Raising a lower bound one operator at a time: one O–O σ bond and five lone pairs of the hydroperoxide ion

The hydroperoxide ion (HO₂⁻, SMILES O[O-], with its heavy atoms numbered from the left). It lies in the xy plane. Bond lengths in Å: O1–O2 1.46. We keep 12 electrons in 7 atom-centred combinations of RHF/cc-pVDZ orbitals, and freeze the other 6. They are 1 = s(O2), 2 = sp(O1), 3 = sp(O1→O2), 4 = p(O2→O1), 5 = pz(O1), 6 = p(O2), 7 = pz(O2).

Let a_p and b_p remove an up and a down electron from orbital p, and E_pq = a_p†a_q + b_p†b_q. Then H = Σ h_pq E_pq + ½ Σ (pq|rs) (E_pq E_rs − δ_qr E_ps) is defined by these rounded integrals, with h_pq = h_qp and (pq|rs) = (qp|rs) = (rs|pq). Any others are set to zero. That can drop small repulsion integrals, apart from their mean field, which we add to h. With that and the rounding, this H is only a model of the active space. Energies are in millihartree.
h11 = −6327, h22 = −5649, h33 = −6089, h44 = −6339, h55 = −5401, h66 = −5778, h77 = −5789, h12 = 63, h13 = −107, h14 = −526, h16 = −17, h23 = −460, h24 = 15, h26 = −35, h34 = −307, h36 = −13, h46 = −12, h57 = −57
(11|11) = 807, (11|22) = 286, (11|33) = 371, (11|44) = 756, (11|55) = 307, (11|66) = 737, (11|77) = 740, (22|22) = 893, (22|33) = 716, (22|44) = 348, (22|55) = 721, (22|66) = 303, (22|77) = 301, (33|33) = 946, (33|44) = 484, (33|55) = 741, (33|66) = 391, (33|77) = 391, (44|44) = 911, (44|55) = 377, (44|66) = 733, (44|77) = 736, (55|55) = 772, (55|66) = 323, (55|77) = 327, (66|66) = 757, (66|77) = 684, (77|77) = 763
(13|13) = 6, (14|14) = 122, (16|16) = 145, (17|17) = 146, (23|23) = 74, (24|24) = 4, (25|25) = 104, (34|34) = 14, (35|35) = 60, (46|46) = 49, (47|47) = 49, (67|67) = 38
(11|12) = −7, (11|13) = 25, (11|14) = −38, (11|23) = 32, (11|24) = −28, (11|26) = −4, (11|34) = −18, (11|57) = −6, (22|13) = −33, (22|14) = 49, (22|16) = 8, (22|23) = −7, (22|24) = 23, (22|26) = −7, (22|34) = −12, (22|36) = 7, (22|46) = 6, (22|57) = −9, (33|12) = −7, (33|13) = −38, (33|14) = 79, (33|23) = 71, (33|24) = 6, (33|34) = 13, (44|12) = −13, (44|13) = 15, (44|14) = 83, (44|23) = 46, (44|24) = −33, (55|13) = −32, (55|14) = 54, (55|23) = 22, (55|24) = 13, (55|57) = −5, (66|12) = −10, (66|13) = 16, (66|14) = 29, (66|23) = 34, (66|24) = −26, (66|34) = −7, (77|12) = −10, (77|13) = 16, (77|14) = 28, (77|23) = 34, (77|24) = −26, (77|34) = −7
(12|14) = −7, (12|23) = −7, (13|14) = −13, (14|23) = 9, (14|34) = 18, (14|57) = 6, (15|17) = −4, (15|35) = −4, (16|23) = 6, (16|24) = 4, (16|26) = −4, (16|36) = 5, (16|46) = 31, (17|25) = 9, (17|27) = −4, (17|35) = 11, (17|37) = 5, (17|45) = 7, (17|47) = 31, (23|24) = −9, (23|34) = 9, (23|46) = 5, (23|57) = 4, (25|27) = −5, (25|35) = 36, (25|37) = 5, (25|45) = 5, (25|47) = 6, (34|57) = 4, (35|37) = 5, (35|47) = 10, (45|47) = 4

E₀ is the lowest energy of this finite-basis H for 12 electrons with total spin 0. ⟨H⟩ is linear in the moments γ_pq = ⟨E_pq⟩ and Γ(pq|rs) = ⟨E_pq E_rs⟩ − δ_qr γ_ps, the spin-free one- and two-electron reduced density matrices (RDMs). As H is real, we can take the state to be real, with γ_pq = γ_qp and Γ(pq|rs) = Γ(rs|pq) = Γ(qp|sr). Minimizing ⟨H⟩ over all values of the moments that meet a chosen set of necessary conditions is a semidefinite program, and gives a lower bound (the variational 2-RDM method, or bootstrap).

Our operators are the excitations E_pq, the triplet excitations M_pq = √6 b_p†a_q, the singlet pairs S_pq = b_q a_p + b_p a_q, the triplet pairs T_pq = √6 a_q a_p, the hole pairs S† and T†, and c_p = √2 a_p and c†. The square roots only clear fractions. Averaging a state over all directions of its spin leaves γ and Γ unchanged, so we always do so, for trial states too. Then γ and Γ determine the averages of our operators' products. Normal ordering gives
⟨E_pq†E_rs⟩ = δ_pr γ_qs + Γ(qp|rs)
⟨M_pq†M_rs⟩ = 3δ_pr γ_qs − Γ(qp|rs) − 2Γ(qs|rp)
⟨S_pq†S_rs⟩ = Γ(pr|qs) + Γ(ps|qr)
⟨T_pq†T_rs⟩ = Γ(pr|qs) − Γ(ps|qr)
For holes, add 2δ_pq w_rs + 2δ_rs w_pq − δ_ps w_rq − δ_rq w_ps to each Γ(pq|rs), where w = δ − γ.

The N-representability conditions that we impose are:
- Sum rules, two for the number of electrons and one for the total spin: Σ γ_pp = 12, Σ_r Γ(pq|rr) = 11γ_pq and Σ_r Γ(pr|rq) = −4γ_pq.
- Box bounds: 0 ≤ γ_pp ≤ 2, 0 ≤ Γ(pp|qq) ≤ 4, and any other γ is within ±1 and Γ within ±2.
- ⟨A†A⟩ ≥ 0 for each single operator A above.
- The square O†O has ⟨O†O⟩ ≥ 0 for every real combination O of the operators in a chosen basis, so that their moment matrix ⟨A†B⟩ is positive semidefinite. It has a block for each type of operator, and the constant 1 counts as type E. Complete blocks give the P (S, T), Q (S†, T†) and G (E, M) conditions. With only two holes, Q alone would already be exact.

This H is small enough to diagonalize, so we do that first. To make a trial state, we take the main kets of the exact lowest state, and optimize and round their amplitudes. This trial state, which we don't normalize, gives an upper bound. In its kets, pq creates the singlet pair a_p†b_q† + a_q†b_p†, and pp creates a_p†b_p†.
ψ = 200|11 22 33 55 66 77⟩ + 195|11 22 34 55 66 77⟩ + 103|11 22 44 55 66 77⟩ − 15|22 33 44 55 66 77⟩ − 11|11 22 33 44 55 66⟩ − 10|11 22 33 44 55 77⟩ − 9|13 22 44 55 66 77⟩ − 8|11 24 33 55 66 77⟩ − 6|11 33 44 55 66 77⟩ − 6|14 22 33 55 66 77⟩ − 5|11 22 33 44 66 77⟩ − 5|11 23 44 55 66 77⟩ − 3|11 22 33 44 57 66⟩
Its energy is U ≈ −37610.091, and its correlation energy, counted from the determinant of its most occupied natural orbitals, is 37. The orbitals hold 1.99, 2.00, 1.24, 0.78, 2.00, 2.00 and 2.00 electrons, each rounded separately. By the gap we mean U minus the lower bound, and by a gain or loss a rise or fall of the lower bound. We also solve with complete blocks beforehand, and use that bound and E₀ to judge our progress and decide when to stop.

We start from 49 operators, and add 76 by a quick search that, after each solve, takes the candidate with the highest estimated gain per operator. That gives this basis:
Complete blocks: S, T, c†
Block E: E11, E14, E17, E21, E23, E24, E25, E26, E32, E33, E42, E52, E53, E57, E61, E63, E64, E66, E71, E73, E74, E76
Block M: M11, M16, M17, M22, M23, M24, M33, M36, M37, M41, M43, M47, M54
Block S†: all but S36†, S56† and S67†
Block T†: T15†, T25†, T27†, T34†, T35†, T37†, T45†, T47†, T57†
The bound is then −37616.15.

At each step we look for single operators or small groups that would rule out the current minimizer, and shortlist them, mainly by cheap estimates that use ψ. We try each candidate by solving again, and keep the one that raises the bound most per operator. Those that we show or work through are picked afterwards: the winner, and a sample that favours large gains and violations. Choices are made before rounding, and ties or very near ties are broken arbitrarily. Gains, losses and computed bounds follow from the rounded gaps, so a very small gain or loss shows as zero. Moments, matrix entries, weights and other diagnostics are each rounded from unrounded values, so they can disagree in the last digits, or show as zero when small. Numbers are computed in floating point unless they are called proved. Proved bounds are rounded outwards, and the windows between them come from the printed numbers, as do percentages. By the minimizer we mean the optimal moments, taken near their analytic centre if they aren't unique.

The dual solution is a certificate: it writes ⟨H⟩ as the bound plus nonnegative terms, such as weighted squares. A term's slack is its value in ψ, so the slacks add up to the gap and show where the bound, or ψ, falls short. In a tight certificate, an operator's square can therefore have a large weight only if the operator nearly annihilates ψ. A certificate's split into squares isn't unique, so squares that we quote in different places can come from different splits. If a square averages to −v at the minimizer, forcing it up to zero should raise the bound by about kv²/2, where k is its stiffness. A new operator often gains more than that, since it allows other squares too. One extra solve gives the stiffness of every square: 1/k = gᵀ(∇²Φ)⁻¹g, where g is the gradient of that average with respect to the independent moments, and Φ = −μ Σ log det is the interior-point solver's barrier, summed over the blocks and scalar inequalities, at the central path's point with μ = gap/200.

Step 1. The gap is 6.06. We try 30 candidates, and show 8.
Slack in each block or other part of the certificate, leaving out any that rounds to zero: E 1.2, M 1.8, S 0.7, S† 1.1, c† 1.3.
add | lowest eigenvector of the enlarged matrix | eigenvalue −v | eigenvector's square in ψ | k | kv²/2 | gain
M27 | 0.7 M17 − 0.7 M27 + 0.09 M37 + 0.08 M47 + … | −0.030 | 0.0065 | 140 | 0.06 | 0.11
M42 | 0.6 M43 + 0.5 M33 + 0.5 M24 − 0.05 M42 + … | −0.0077 | 0.0028 | 13000 | 0.39 | 0.67
M74 | 0.7 M54 + 0.5 M74 + 0.4 M17 + 0.2 M37 + … | −0.0076 | 0.0017 | 890 | 0.03 | 0.16
S36† | 0.7 S36† + 0.4 S16† + 0.3 S44† + 0.3 S34† + … | −0.051 | 0.0002 | 0.61 | <0.01 | 3.91
T13† | 0.7 T13† − 0.7 T34† + … | −0.047 | 0 | 690 | 0.76 | 1.28
T17† | 0.7 T17† + 0.7 T27† − 0.2 T47† + 0.1 T37† + … | −0.082 | 0 | 1.7 | 0.01 | 0.63
T23† | 0.7 T23† − 0.6 T34† + 0.3 T57† | −0.011 | 0 | 880 | 0.05 | 0.25
T24† | 0.7 T24† + 0.7 T34† − 0.04 T57† | −0.036 | 0 | 130 | 0.08 | 0.27
We keep S36†, which puts a singlet pair into sp(O1→O2) and p(O2). Since S36† puts an electron into the nearly full p(O2), it nearly annihilates ψ, and its square averages to about 0 there. The new certificate has S36† in the square of S36† + 0.87 S46† + 0.51 S16† + 0.38 S26† + …, with weight 201, and its cross terms with S36† supply −350 of the coefficient −614 of γ34 in ⟨H⟩.

Step 2. The gap is 2.154. We try 29 candidates, and show 10.
Terms with most slack, taking at most one from each block: the square of E14 − 0.46 E66 + 0.37 E11 + 0.21 E23 + … with weight 63 has 0.6; the square of S66† + 0.94 S22† − 0.8 S13† − 0.75 S23† + … with weight 41 has 0.5; the square of c2† + 0.85 c6† + … with weight 54 has 0.17.
The minimizer has Γ(14|33) = −0.022 (−0.007 in ψ; coefficient 158 in ⟨H⟩, counting every term with this moment) and γ44 = 0.784 (0.775 in ψ). For A = T13† and B = T34†,
⟨A†A⟩ = 6 − 3γ11 − 3γ33 + Γ(11|33) − Γ(13|31) = 0
⟨A†B⟩ = 3γ14 + Γ(13|34) − Γ(14|33) = 0.022, ⟨B†B⟩ = 6 − 3γ33 − 3γ44 + Γ(33|44) − Γ(34|43) = 0
So O = A − B has ⟨O†O⟩ = −0.044, against 0 in ψ.
Adding T13† would give the enlarged matrix the lowest eigenvalue −0.022, whose eigenvector's square has stiffness 1700, which suggests a gain of 0.41. It gains 0.891.
Other candidates:
add | eigenvector | −v | in ψ | k | kv²/2 | gain
E22 | 0.6 E23 + 0.5 E22 − 0.3 E66 − 0.3 E26 + … | −0.0051 | 0.0021 | 9200 | 0.12 | 0.217
E27 | 0.7 E27 − 0.7 E17 + 0.1 E71 + 0.04 E74 + … | −0.022 | 0.0017 | 170 | 0.041 | 0.106
E41 | 0.8 E14 − 0.3 E66 − 0.3 E21 + 0.04 E41 + … | −0.0022 | 0.0050 | 110000 | 0.27 | 0.244
M12, M21, M77 | 0.6 M77 + 0.5 M21 + 0.4 M12 − 0.2 M33 + … | −0.036 | 0.0047 | 2.7 | 0.002 | 0.219
M14 | 0.7 M14 + 0.4 M23 + 0.4 M43 + 0.3 M33 + … | −0.0061 | 0.00069 | 10000 | 0.19 | 0.560
S56† | 0.7 S56† − 0.7 S35† − 0.2 S45† + 0.1 S15† + … | −0.022 | 0 | 0.025 | <0.001 | 0.000
T24† | 0.7 T24† + 0.7 T34† + 0.04 T57† | −0.023 | 0 | 760 | 0.20 | 0.135
T46† | 0.7 T34† + 0.7 T46† | −0.057 | 0 | 0.78 | 0.001 | 0.000
T56† | 0.7 T56† − 0.7 T35† + 0.1 T25† + 0.08 T45† + … | −0.054 | 0 | 0.035 | <0.001 | 0.000
We keep T13†, which puts a triplet pair into s(O2) and sp(O1→O2). The new certificate has T13† in the square of T13† − 0.25 T34† + 0.07 T57†, with weight 139, and its cross terms with T13† supply 70 of the coefficient 158 of Γ(14|33) in ⟨H⟩.

Step 3. The gap is 1.263. We try 28 candidates, and show 8.
Slack by part: E 0.75, M 0.16, S 0.01, S† 0.18, c† 0.16.
Terms with most slack: the square of E14 + 0.54 E23 + 0.53 E21 + 0.4 E24 + … with weight 34 has 0.41; the square of S22† + 0.82 S66† − 0.8 S13† − 0.79 S23† + … with weight 71 has 0.18.
(a) The minimizer has Γ(35|56) = 0.04 (0.00 in ψ; coefficient 0 in ⟨H⟩) and γ36 = −0.015 (0.000 in ψ; coefficient −26 in ⟨H⟩). For A = S35† and B = S56†,
⟨A†A⟩ = 2 − γ33 − γ55 + Γ(33|55) + Γ(35|53) = 0
⟨A†B⟩ = −γ36 + Γ(35|56) + Γ(36|55) = 0.016, ⟨B†B⟩ = 2 − γ55 − γ66 + Γ(55|66) + Γ(56|65) = 0
So O = A − B has ⟨O†O⟩ = −0.032, against 0 in ψ.
Adding S56† would give eigenvalue −0.017 and stiffness 0.015, so we expect less than 0.001. It gains 0.000. The new minimizer satisfies this square mainly by moving Γ(36|55) from −0.039 to −0.054.
(b) The minimizer has Γ(23|66) = 0.058 (0.034 in ψ; coefficient 68 in ⟨H⟩). For A = E23, B = E22 and C = E66,
⟨A†A⟩ = γ33 + Γ(23|32) = 0.0036
⟨A†B⟩ = γ23 + Γ(22|23) = 0.0491, ⟨B†B⟩ = γ22 + Γ(22|22) = 3.991
⟨A†C⟩ = Γ(23|66) = 0.0583, ⟨B†C⟩ = Γ(22|66) = 3.9875, ⟨C†C⟩ = γ66 + Γ(66|66) = 3.994
So O = A + 0.6B − 0.6C has ⟨O†O⟩ = −0.0038, against 0.0038 in ψ.
Adding E22 would give eigenvalue −0.0063 and stiffness 13000, so we expect 0.26. It gains 0.312.
(c) The minimizer has Γ(35|56) = 0.04 (0.00 in ψ; coefficient 0 in ⟨H⟩) and Γ(36|55) = −0.04 (0.00 in ψ; coefficient 0 in ⟨H⟩). For A = T35† and B = T56†,
⟨A†A⟩ = 6 − 3γ33 − 3γ55 + Γ(33|55) − Γ(35|53) = 0
⟨A†B⟩ = 3γ36 + Γ(35|56) − Γ(36|55) = 0.033, ⟨B†B⟩ = 6 − 3γ55 − 3γ66 + Γ(55|66) − Γ(56|65) = 0
So O = A − B has ⟨O†O⟩ = −0.066, against 0 in ψ.
Adding T56† would give eigenvalue −0.036 and stiffness 0.015, so we expect less than 0.001. It gains 0.000. The new minimizer satisfies this square mainly by moving Γ(36|55) from −0.039 to −0.006.
Gains from other candidates: E56 → 0.001; M66 → 0.220; T12† → 0.271; T24† → 0.263; T46† → 0.001.
We keep E22, which counts the electrons in sp(O1). To see why E22 and E66 go together, note that E22|11 22 34 55 66 77⟩ = E66|11 22 34 55 66 77⟩. So this ket of ψ is annihilated by E22 − E66. Its square averages to 0.006 in ψ, against 4.0 for E22 alone. The new certificate has E22 in the square of E14 + 0.95 E22 − 0.94 E26 − 0.74 E66 + …, with weight 18, and its cross terms with E22 supply 35 of the coefficient 98 of Γ(14|22) in ⟨H⟩.

Step 4. The gap is 0.951. We try 29 candidates, and show 10.
(a) The minimizer has γ44 = 0.780 (0.775 in ψ) and Γ(17|45) = −0.0032 (0.0003 in ψ; coefficient 14 in ⟨H⟩). For A = T14† and B = T57†,
⟨A†A⟩ = 6 − 3γ11 − 3γ44 + Γ(11|44) − Γ(14|41) = 0
⟨A†B⟩ = Γ(15|47) − Γ(17|45) = 0.0067, ⟨B†B⟩ = 6 − 3γ55 − 3γ77 + Γ(55|77) − Γ(57|75) = 0
So O = A − B has ⟨O†O⟩ = −0.013, against 0 in ψ.
Adding T14† would give eigenvalue −0.0070 and stiffness 5400, so we expect 0.13. It gains 0.052.
(b) The minimizer has Γ(22|24) = −0.014 (−0.010 in ψ; coefficient 46 in ⟨H⟩) and Γ(22|26) = 0.0025 (0.0000 in ψ; coefficient −14 in ⟨H⟩). For A = M22, B = M62 and C = M24,
⟨A†A⟩ = 3γ22 − 3Γ(22|22) = 0.0054
⟨A†B⟩ = −3Γ(22|26) = −0.0075, ⟨B†B⟩ = 3γ22 − 2Γ(22|66) − Γ(26|62) = 0.0082
⟨A†C⟩ = 3γ24 − 3Γ(22|24) = 0.0034, ⟨B†C⟩ = −3Γ(24|26) = −0.0003, ⟨C†C⟩ = 3γ44 − 2Γ(22|44) − Γ(24|42) = 0.004
So O = A + 0.7B − 0.5C has ⟨O†O⟩ = −0.0033, against 0.0049 in ψ.
Adding M62 would give eigenvalue −0.0027 and stiffness 29000, so we expect 0.11. It gains 0.136.
Gains from other candidates: the constant → 0.131; M31 → 0.108; M74 → 0.071; S56† → 0.000; T12† → 0.122; T24† → 0.095; T46† → 0.004; T56† → 0.000.
We keep M62, which moves an electron from sp(O1) to p(O2) and flips its spin. Since M62 puts an electron into the nearly full p(O2), it nearly annihilates ψ, and its square averages to only 0.0047 there. The new certificate has M62 in the square of M24 − 0.84 M22 + 0.56 M23 − 0.19 M62 − 0.16 M11 + …, with weight 82, and its cross terms with M62 supply −5.1 of the coefficient −8 of Γ(11|26) in ⟨H⟩.

Step 5. The gap is 0.815. We try 29 candidates, and show 8.
Slack by part: E 0.56, M 0.14, S† 0.11, c† 0.01.
Terms with most slack: the square of E14 + 0.8 E21 + 0.65 E22 − 0.52 E66 + … with weight 28 has 0.31; the square of S66† + 0.96 S12† − 0.87 S13† − 0.81 S14† + … with weight 46 has 0.11; the square of M24 − 0.83 M22 + 0.53 M23 − 0.19 M62 + … with weight 83 has 0.07.
The minimizer has Γ(11|24) = −0.024 (−0.018 in ψ; coefficient −56 in ⟨H⟩) and Γ(22|44) = 1.554 (1.548 in ψ). For A = M11, B = M24, C = M31 and D = M41,
⟨A†A⟩ = 3γ11 − 3Γ(11|11) = 0.0064
⟨A†B⟩ = −Γ(11|24) − 2Γ(12|41) = 0.0008, ⟨B†B⟩ = 3γ44 − 2Γ(22|44) − Γ(24|42) = 0.0039
⟨A†C⟩ = −3Γ(11|13) = −0.0146, ⟨B†C⟩ = −Γ(13|24) − 2Γ(14|23) = 0.0024, ⟨C†C⟩ = 3γ11 − 2Γ(11|33) − Γ(13|31) = 2.292
⟨A†D⟩ = −3Γ(11|14) = −0.0259, ⟨B†D⟩ = −3Γ(14|24) = 0.0100, ⟨C†D⟩ = −2Γ(11|34) − Γ(13|41) = −2.773, ⟨D†D⟩ = 3γ11 − 2Γ(11|44) − Γ(14|41) = 3.660
So O = A − 0.6B + 0.2C + 0.16D has ⟨O†O⟩ = −0.0019, against 0.0014 in ψ.
Adding M31 would give eigenvalue −0.0037 and stiffness 7700, so we expect 0.053. It gains 0.109.
Other candidates:
add | eigenvector | −v | in ψ | k | kv²/2 | gain
E56 | 0.7 E56 − 0.7 E53 + 0.07 E76 + … | −0.022 | 0.0004 | 1.5 | <0.001 | 0.005
M71 | 0.6 M17 + 0.6 M54 + 0.5 M71 + 0.1 M37 + … | −0.0018 | 0.00089 | 67000 | 0.11 | 0.045
S56† | 0.7 S56† − 0.7 S35† − 0.2 S45† + 0.2 S15† + … | −0.014 | 0 | 0.010 | <0.001 | 0.000
T12† | 0.7 T12† − 0.7 T34† + … | −0.024 | 0 | 760 | 0.22 | 0.126
T24† | 0.7 T24† − 0.5 T13† + 0.4 T34† + 0.3 T57† | −0.0062 | 0 | 4200 | 0.081 | 0.105
T46† | 0.7 T46† + 0.7 T34† + 0.03 T13† | −0.035 | 0 | 0.72 | <0.001 | 0.002
T56† | 0.7 T56† − 0.7 T35† + 0.1 T45† + … | −0.031 | 0 | 0.017 | <0.001 | 0.000
We keep T12†, which puts a triplet pair into s(O2) and sp(O1).

Step 6. The gap is 0.689. We try 29 candidates, and show 10.
The minimizer has γ36 = −0.012 (0.000 in ψ; coefficient −26 in ⟨H⟩) and γ44 = 0.779 (0.775 in ψ). For A = T34† and B = T46†,
⟨A†A⟩ = 6 − 3γ33 − 3γ44 + Γ(33|44) − Γ(34|43) = 0
⟨A†B⟩ = 3γ36 + Γ(34|46) − Γ(36|44) = −0.042, ⟨B†B⟩ = 6 − 3γ44 − 3γ66 + Γ(44|66) − Γ(46|64) = 0
So O = A + B has ⟨O†O⟩ = −0.084, against 0 in ψ.
Adding T46† would give eigenvalue −0.042 and stiffness 0.64, so we expect 0.001. It gains 0.028.
Other candidates:
add | eigenvector | −v | in ψ | k | kv²/2 | gain
E37 | 0.7 E74 + 0.4 E71 − 0.4 E73 − 0.04 E37 + … | −0.0010 | 0.00054 | 130000 | 0.065 | 0.066
E47 | 0.7 E74 − 0.5 E73 + 0.4 E71 + 0.03 E47 + … | −0.00085 | 0.00055 | 130000 | 0.047 | 0.065
M21 | 0.7 M21 + 0.5 M33 + 0.5 M43 − 0.1 M16 + … | −0.024 | 0.0030 | 0.76 | <0.001 | 0.020
M32 | 0.6 M24 − 0.5 M23 − 0.4 M16 + 0.04 M32 + … | −0.0033 | 0.0029 | 12000 | 0.065 | 0.060
M71 | 0.6 M17 + 0.6 M54 + 0.5 M71 + 0.1 M37 + … | −0.0019 | 0.00092 | 76000 | 0.14 | 0.049
T14†, T23†, T36† | 0.7 T14† + 0.6 T23† + 0.3 T36† + 0.3 T13† + … | −0.069 | 0 | 0.090 | <0.001 | 0.178
T23† | 0.7 T23† + 0.7 T13† − 0.1 T34† − 0.03 T57† + … | −0.019 | 0 | 290 | 0.052 | 0.062
T24† | 0.7 T24† − 0.5 T13† − 0.3 T12† + 0.3 T34† + … | −0.0074 | 0 | 8300 | 0.23 | 0.196
T56† | 0.7 T56† − 0.7 T35† + 0.3 T45† − 0.09 T15† + … | −0.041 | 0 | 0.023 | <0.001 | 0.000
We keep T24†, which puts a triplet pair into sp(O1) and p(O2→O1).

Step 7. The gap is 0.493. We try 30 candidates, and show 6.
Slack by part: E 0.249, M 0.155, S 0.004, S† 0.077, c† 0.008.
Terms with most slack: the square of E23 + 0.84 E61 + 0.67 E21 − 0.53 E26 + … with weight 15 has 0.10; the square of S12† + 0.98 S66† − 0.76 S13† + 0.71 S55† + … with weight 48 has 0.08.
The minimizer has Γ(23|64) = −0.015 (0.000 in ψ; coefficient 10 in ⟨H⟩). For A = T26† and B = T34†,
⟨A†A⟩ = 6 − 3γ22 − 3γ66 + Γ(22|66) − Γ(26|62) = 0
⟨A†B⟩ = Γ(23|64) − Γ(24|63) = −0.013, ⟨B†B⟩ = 6 − 3γ33 − 3γ44 + Γ(33|44) − Γ(34|43) = 0
So O = A + B has ⟨O†O⟩ = −0.026, against 0 in ψ.
Adding T26† would give eigenvalue −0.016 and stiffness 1700, so we expect 0.22. It gains 0.083.
Other candidates:
add | eigenvector | −v | in ψ | k | kv²/2 | gain
E56 | 0.7 E56 − 0.7 E53 + 0.05 E76 − 0.03 E73 + … | −0.021 | 0.0004 | 0.92 | <0.001 | 0.003
M71 | 0.6 M17 + 0.6 M54 + 0.5 M71 + 0.1 M37 + … | −0.0018 | 0.00087 | 98000 | 0.16 | 0.042
T14† | 0.7 T14† − 0.7 T57† − 0.2 T24† − 0.1 T12† + … | −0.0074 | 0 | 8100 | 0.22 | 0.088
T14†, T23† | 0.7 T23† + 0.7 T14† + 0.1 T13† − 0.1 T57† + … | −0.053 | 0 | 0.071 | <0.001 | 0.149
T56† | 0.7 T56† − 0.7 T35† + 0.2 T45† − 0.1 T15† + … | −0.034 | 0 | 0.014 | <0.001 | 0.000
We keep T14†, which puts a triplet pair into s(O2) and p(O2→O1).

Step 8. The gap is 0.405. We try 27 candidates, and show 9.
(a) The minimizer has Γ(23|34) = −0.001 (−0.006 in ψ; coefficient 18 in ⟨H⟩) and Γ(13|36) = −0.012 (0.000 in ψ; coefficient 0 in ⟨H⟩). For A = M24, B = M44, C = M33 and D = M16,
⟨A†A⟩ = 3γ44 − 2Γ(22|44) − Γ(24|42) = 0.00365
⟨A†B⟩ = −3Γ(24|44) = −0.04678, ⟨B†B⟩ = 3γ44 − 3Γ(44|44) = 1.7949
⟨A†C⟩ = −2Γ(23|34) − Γ(24|33) = 0.04262, ⟨B†C⟩ = −Γ(33|44) − 2Γ(34|43) = −1.78931, ⟨C†C⟩ = 3γ33 − 3Γ(33|33) = 1.7945
⟨A†D⟩ = −2Γ(12|46) − Γ(16|42) = 0.00211, ⟨B†D⟩ = −2Γ(14|46) − Γ(16|44) = −0.0027, ⟨C†D⟩ = −2Γ(13|36) − Γ(16|33) = 0.0091, ⟨D†D⟩ = 3γ66 − 2Γ(11|66) − Γ(16|61) = 0.0162
So O = A + 0.56B + 0.53C − 0.3D has ⟨O†O⟩ = −0.00054, against 0.0035 in ψ.
Adding M44 would give eigenvalue −0.0020 and stiffness 5000, so we expect 0.010. It gains 0.038.
(b) The minimizer has Γ(17|72) = −0.0102 (0.001 in ψ; coefficient −8 in ⟨H⟩), γ77 = 1.9980, Γ(17|71) = −1.993 and Γ(27|72) = −1.996. For O = E27 + 0.9 E17,
⟨O†O⟩ = [γ77 + Γ(27|72)] + 0.81[γ77 + Γ(17|71)] + 1.8Γ(17|72) = 0.0020 + 0.0041 − 0.0184 = −0.0123, against 0.0089 in ψ.
Adding E27 would give eigenvalue −0.0074 and stiffness 510, so we expect 0.014. It gains 0.023.
(c) The minimizer has Γ(12|43) = −0.034 (0.000 in ψ; coefficient 0 in ⟨H⟩) and Γ(13|42) = 0.034 (0.000 in ψ; coefficient 0 in ⟨H⟩). For A = T14† and B = T23†,
⟨A†A⟩ = 6 − 3γ11 − 3γ44 + Γ(11|44) − Γ(14|41) = 0
⟨A†B⟩ = Γ(12|43) − Γ(13|42) = −0.068, ⟨B†B⟩ = 6 − 3γ22 − 3γ33 + Γ(22|33) − Γ(23|32) = 0
So O = A + B has ⟨O†O⟩ = −0.14, against 0 in ψ.
Adding T23† would give eigenvalue −0.072 and stiffness 0.064, so we expect less than 0.001. It gains 0.061.
Gains from other candidates: E13 → 0.045; M13 → 0.029; M32 → 0.060; M42 → 0.056; M66 → 0.033; T26† → 0.086.
We keep T26†, which puts a triplet pair into sp(O1) and p(O2).

With 8 operators added, the bound is −37610.410 and the gap is 0.319. We stop here, because little is left to gain in this way.

To judge what completing one block would gain, we can add up kv²/2 over the negative eigenvectors that it would have at the last minimizer:
block | lowest eigenvalue | Σ kv²/2 | gain
E | −0.039 | <0.001 | 0.228
M | −0.053 | <0.001 | 0.228
S† | −0.012 | <0.001 | 0.067
T† | −0.077 | <0.001 | 0.191
Completing every block, which gives all of P, Q and G, would leave a gap of 0.091. Adding the T1 and T2 conditions as well, ⟨O†O + OO†⟩ ≥ 0 for every cubic O, would leave 0.091.

The sum-of-squares certificate for the conditions that we chose, rounded to rational numbers and verified in exact arithmetic, proves E₀ ≥ −37610.411. These are some of its main squares:
weight | operator | slack
687 | S14† + 0.24 S13† + 0.15 S34† + 0.11 S44† + … | 0.001
559 | S13† + 0.17 S11† + 0.12 S33† + 0.08 S12† + … | 0.002
497 | S23† + 0.54 S24† + 0.17 S33† + 0.16 S34† + … | 0.001
494 | S11† + 0.08 S77† + 0.07 S66† + 0.06 S44† + … | <0.0001
84 | M24 − 0.79 M22 + 0.63 M23 − 0.25 M62 + … | 0.051
0.86 | S34 − 0.65 S44 − 0.64 S33 + 0.16 S46 + … | 0.005
The operator S34† + 0.8 S44† puts an electron into the bonding combination of sp(O1→O2) and p(O2→O1), φ3 + 0.8φ4 (where φ_p is orbital p), which already holds 1.96 electrons. So its square averages to only 0.038 in ψ, against 1.2 for S34† alone.

With the trial state, we have proved −37610.411 ≤ E₀ ≤ −37610.091, a window of 0.320, or 0.86% of ψ's correlation energy. Our earlier diagonalization gave E₀ ≈ −37610.183, so the lower bound is off by 0.228 and the upper by 0.092.